Certified bond orders and spin densities of a C₁₁H₁₁ radical with one square in the Hubbard model

The molecule is C₁₁H₁₁, with the SMILES [CH2]C=CC1=CC(C(=C)C=C)=C1. Its 11 carbons, numbered in that order, have one π orbital each, and the 11 bonds are 1–2–…–8, 9–10, 4–11, 6–11 and 7–9. The Hamiltonian is H = −t Σ hᵢⱼ + U Σ nᵢ↑nᵢ↓, where hᵢⱼ = Σσ (c†ᵢσ cⱼσ + h.c.) hops along a bond. Here t = 1 and U = 1, so energies are in units of t.

Consider the lowest state of this finite lattice model with 11 π electrons and total spin S = Sᶻ = 1/2, or the equal mixture if there are several. We bound its expectation values of 12 local operators X, such as h₉,₁₀, Sᶻ₅, n₅↑n₅↓ and S₉·S₁₀. A bond's order is ⟨hᵢⱼ⟩/2.

Bounds are rounded outwards (lower ones down, upper ones up). Ratios and percentages come from the printed numbers.

The Hückel levels are ±2.344, ±1.746, ±1.342, ±0.732, ±0.352 and 0, so 11 free electrons leave an open shell, with one in the orbital at 0. Atom by atom, the frontier orbital is (0, 0, 0, 0, 0.71, 0, 0, 0, 0, 0, −0.71) at 0. A Lanczos vector of spin 1/2 over 213,444 determinants shows that the lowest doublet has ⟨H⟩ ≤ −10.6357, against −10.4165 for the best determinant found, a correlation energy of 0.2192. So that doublet's ⟨X⟩ lies between the least and greatest values over all moments that obey its ceiling on ⟨H⟩, make ⟨A†B⟩ a positive semidefinite matrix, and have ⟨A†Z⟩ = 0 for Z = Σnᵢ − 11 and the total Sᶻ − 1/2 and S⁺. They are also invariant under particle–hole conjugation and the symmetry (5↔11). A and B run over 1, cᵢσ, nᵢ, nᵢ↑nᵢ↓, cᵢ↑cᵢ↓ and the spins Sᵢ and the families below, together with adjoints, spin-rotated images and i ↔ j.

level | added | moments | ⟨H⟩ ≥ | room under the ceiling | room/correlation energy | seconds for all X
1 | nᵢ↓cᵢ↑ on the 11 atoms | 524 | −10.8314 | 0.1957 | 89% | 7.4
2 | Sᶻᵢcⱼ↑ + S⁻ᵢcⱼ↓ on the 11 bonds | 985 | −10.7144 | 0.0787 | 36% | 31
3 | Sᶻᵢcₖ↑ + S⁻ᵢcₖ↓ on the 12 pairs i, k two bonds apart | 1782 | −10.6693 | 0.0336 | 15% | 110
4 | stationarity conditions, ⟨[H, A†B]⟩ = 0, true of any eigenstate, for A and B of the form cᵢ↑ or nᵢ↓cᵢ↑ | 1911 | −10.6691 | 0.0334 | 15% | 180

Each end of each interval on ⟨X⟩ has its own verified certificate.

X | free electrons | level 1 | level 2 | level 3 | level 4 | symmetry-averaged trial state
h₁₂ | 1.716 | [1.06, 1.93] | [1.34, 1.86] | [1.470, 1.806] | [1.545, 1.739] | 1.680
h₂₃ | 1.006 | [0.45, 1.55] | [0.65, 1.36] | [0.764, 1.229] | [0.904, 1.088] | 0.986
h₃₄ | 1.451 | [0.75, 1.73] | [1.06, 1.64] | [1.220, 1.576] | [1.301, 1.481] | 1.429
h₄₅ | 0.812 | [0.48, 1.14] | [0.60, 1.02] | [0.667, 0.941] | [0.758, 0.860] | 0.802
h₉,₁₀ | 1.820 | [1.25, 1.97] | [1.50, 1.92] | [1.614, 1.879] | [1.669, 1.828] | 1.774
h₉,₁₀ − h₄₅ | 1.008 | [0.34, 1.34] | [0.62, 1.22] | [0.762, 1.141] | [0.851, 1.040] | 0.972
Sᶻ₅ | 0.250 | [−0.07, 0.32] | [0.114, 0.310] | [0.179, 0.302] | [0.187, 0.281] | 0.266
Sᶻ₆ | 0.000 | [−0.21, 0.24] | [−0.17, 0.15] | [−0.126, 0.081] | [−0.079, 0.036] | −0.027
n₅↑n₅↓ | 0.187 | [0.063, 0.232] | [0.106, 0.198] | [0.124, 0.183] | [0.129, 0.178] | 0.157
n₆↑n₆↓ | 0.250 | [0.08, 0.35] | [0.141, 0.283] | [0.169, 0.255] | [0.172, 0.254] | 0.218
S₇·S₉ | −0.062 | [−0.56, 0.56] | [−0.22, 0.02] | [−0.145, −0.016] | [−0.134, −0.023] | −0.074
S₉·S₁₀ | −0.310 | [−0.62, 0.62] | [−0.50, −0.26] | [−0.457, −0.308] | [−0.418, −0.320] | −0.386

Level 1 proves that bond 9–10 has a higher order than 4–5. Level 3 proves that the interaction lowers ⟨n₅↑n₅↓⟩. Level 4 proves that the interaction lowers ⟨S₉·S₁₀⟩. No level proves that the spin density on atom 6 is negative, as in the trial state. Subtracting level 4's intervals of h₉,₁₀ and h₄₅ would give [0.809, 1.070], 1.38 times as wide as bounding the difference itself. Stationarity narrows the intervals by 5% for n₆↑n₆↓ up to 63% for h₄₅.

A worse trial state raises the ceiling. At level 3 the interval for h₄₅ then grows like this:

ceiling raised by | room | interval | width/√room
0 | 0.0336 | [0.667, 0.941] | 1.5
0.03 | 0.0636 | [0.611, 0.987] | 1.5
0.1 | 0.1336 | [0.517, 1.058] | 1.5
0.5 | 0.5336 | [0.196, 1.252] | 1.4

From the first row to the third, the width goes as the room to the power 0.49, near the ½ expected if the least energy at fixed ⟨X⟩ is quadratic in ⟨X⟩.